NH⁷⁺ at a bond length of 2.5, 4dδ state: a lower bound for an excited state, by cutting at its nodes

An electron moves around two fixed nuclei on the z axis: A, of charge 7, at z = −1.25, and B, of charge 1, at z = 1.25. Its distances are a from A and b from B. In atomic units, without the constant Coulomb energy between A and B,
  H = −∇²/2 + V, with V = −7/a − 1/b.
Use the prolate spheroidal coordinates λ = 2(a + b)/5 and μ = 2(a − b)/5, and let p = λ² − μ², so that λ ≥ 1, −1 ≤ μ ≤ 1 and V = 24μ/(5p) − 32λ/(5p). The eigenfunctions with angular momentum 2 about the axis can be taken to be (x + iy)² times a function of λ times a function of μ. E is the energy of the one with one node in λ and no nodes in μ, named here by its united-atom limit. Numerically, E ≈ −1.79245 (computed). The task is to prove E ≥ −1.794 without a basis set.

With the factor (x + iy)² taken out, 3.125p(H + 1.794) acts as the sum of
  L = −(λ² − 1)∂²/∂λ² − 6λ∂/∂λ + 5.60625λ² − 20λ and
  M = −(1 − μ²)∂²/∂μ² + 6μ∂/∂μ + 15μ − 5.60625μ².
Let F be L's eigenvalue with one node, and G be M's with no nodes. If −1.794 is replaced by a higher energy, F + G falls, because p > 0, and it vanishes at E. So the claim is that F + G ≥ 0. Numerically F ≈ 6.0466 and G ≈ −6.0244, so the two lower bounds can afford to lose 0.0222 between them.

To bound an eigenvalue with n nodes, cut the range at any n points. Vanishing there is n conditions, so by the min–max principle the eigenvalue is at least the lowest of the pieces' own lowest eigenvalues, for functions that vanish at the cuts. Nothing is lost if the cuts are at the true nodes. By Barta's inequality, a piece's lowest eigenvalue is at least the infimum of w = Lφ/φ, or Mφ/φ, for any smooth φ that is positive inside it. Take φ to be exp(−S) times a factor that vanishes at the cuts, with separate coefficients in S on each piece. The terms to try are drawn at random from a short list. They are judged by the total over the pieces, since moving the cuts can share out a gain. Optimized values are only computed. The losses come from the printed numbers, as does the final percentage, which is rounded up.

A hydrogen-like 4d orbital with this energy has its radial node at r ≈ 1.58. At that distance from the axis in the midplane, λ = √(1 + 0.64r²), so first cut at λ = 1.6. With only λ in S, some piece has no bound (computed), so include ln(λ) too.
On 1 ≤ λ ≤ 1.6, with φ = (1.6 − λ) exp(−αλ − β ln(λ)),
  w = −β(λ² − 1)/λ² + 6β + (6α − 20)λ + 5.60625λ² − 2β(λ² − 1)/(λ(1.6 − λ)) − 2α(λ² − 1)/(1.6 − λ) + 6λ/(1.6 − λ) − (β/λ + α)²(λ² − 1).
The best choice is α ≈ 3.15 and β ≈ −0.247, for which inf w ≈ 13.0.
On λ ≥ 1.6, with φ = (λ − 1.6) exp(−αλ − β ln(λ)),
  w = −β(λ² − 1)/λ² + 6β + (6α − 20)λ + 5.60625λ² + 2β(λ² − 1)/(λ(λ − 1.6)) + 2α(λ² − 1)/(λ − 1.6) − 6λ/(λ − 1.6) − (β/λ + α)²(λ² − 1).
The best choice is α ≈ 1.54 and β ≈ 2.46, for which inf w ≈ −0.03.

μ needs no cut.
On −1 ≤ μ ≤ 1, with φ = exp(−αμ),
  w = −α²(1 − μ²) + (15 − 6α)μ − 5.60625μ².
The best choice is α ≈ 2.438, for which inf w ≈ −6.0463.

Round 1. The bounds lose 6.1 on F and 0.022 on G, so work on F. The lowest piece is λ ≥ 1.6. A piece's level rises as it shrinks, so adjust the cut numerically, towards equal bounds. Rounded, the new cut is at λ = 1.85494, and inf w on the pieces is 6.0376 and 6.0375.

Round 2. The bounds lose 0.0091 on F and 0.022 on G, so work on G. The best S is about 2.438μ, for which w is −6.005, −6.045, −5.944, −5.741 and −5.430 at μ = −0.9, −0.5, 0, 0.4 and 0.8. Try another term in S:
  term | inf w
  μ³ | −6.0353
  μ⁶ | −6.0430
  μ⁴ | −6.0390
Keep μ³, so that S = αμ + βμ³.

Round 3. The bounds lose 0.0091 on F and 0.011 on G, so work on G. The best S is about 2.4441μ − 0.0052μ³, for which w is −6.029, −6.035, −5.974, −5.775 and −5.414 at μ = −0.9, −0.5, 0, 0.4 and 0.8. Try another term in S:
  term | inf w
  μ⁶ | −6.0305
  ln(1 + μ²) | −6.0256
  μ² | −6.0250
  1/(2 − μ) | −6.0281
  1/(2 + μ) | −6.0324
Keep μ², so that S = αμ + βμ³ + γμ².

The bounds are now about 6.0375 and −6.0250, whose sum is safely positive. So it is enough to prove F ≥ 6.03 and G ≥ −6.03. On each piece, try subsets of the terms, and keep the fewest that leave room for rounding. Round their coefficients one at a time, optimizing the rest again. With these rounded coefficients, each piece's inequality is one for a polynomial on an interval, and is proved by Bernstein subdivision:
  1 ≤ λ ≤ 1.85494: φ = (1.85494 − λ) exp(−S) with S = 2.326λ − 0.09 ln(λ) gives w ≥ 6.03
  λ ≥ 1.85494: φ = (λ − 1.85494) exp(−S) with S = 2.35λ − 0.13 ln(λ) gives w ≥ 6.03
  −1 ≤ μ ≤ 1: φ = exp(−S) with S = 2.461μ + 0.003μ³ + 0.02μ² gives w ≥ −6.03
Hence F + G ≥ 0, and E ≥ −1.794, which is within 0.087% of the computed E.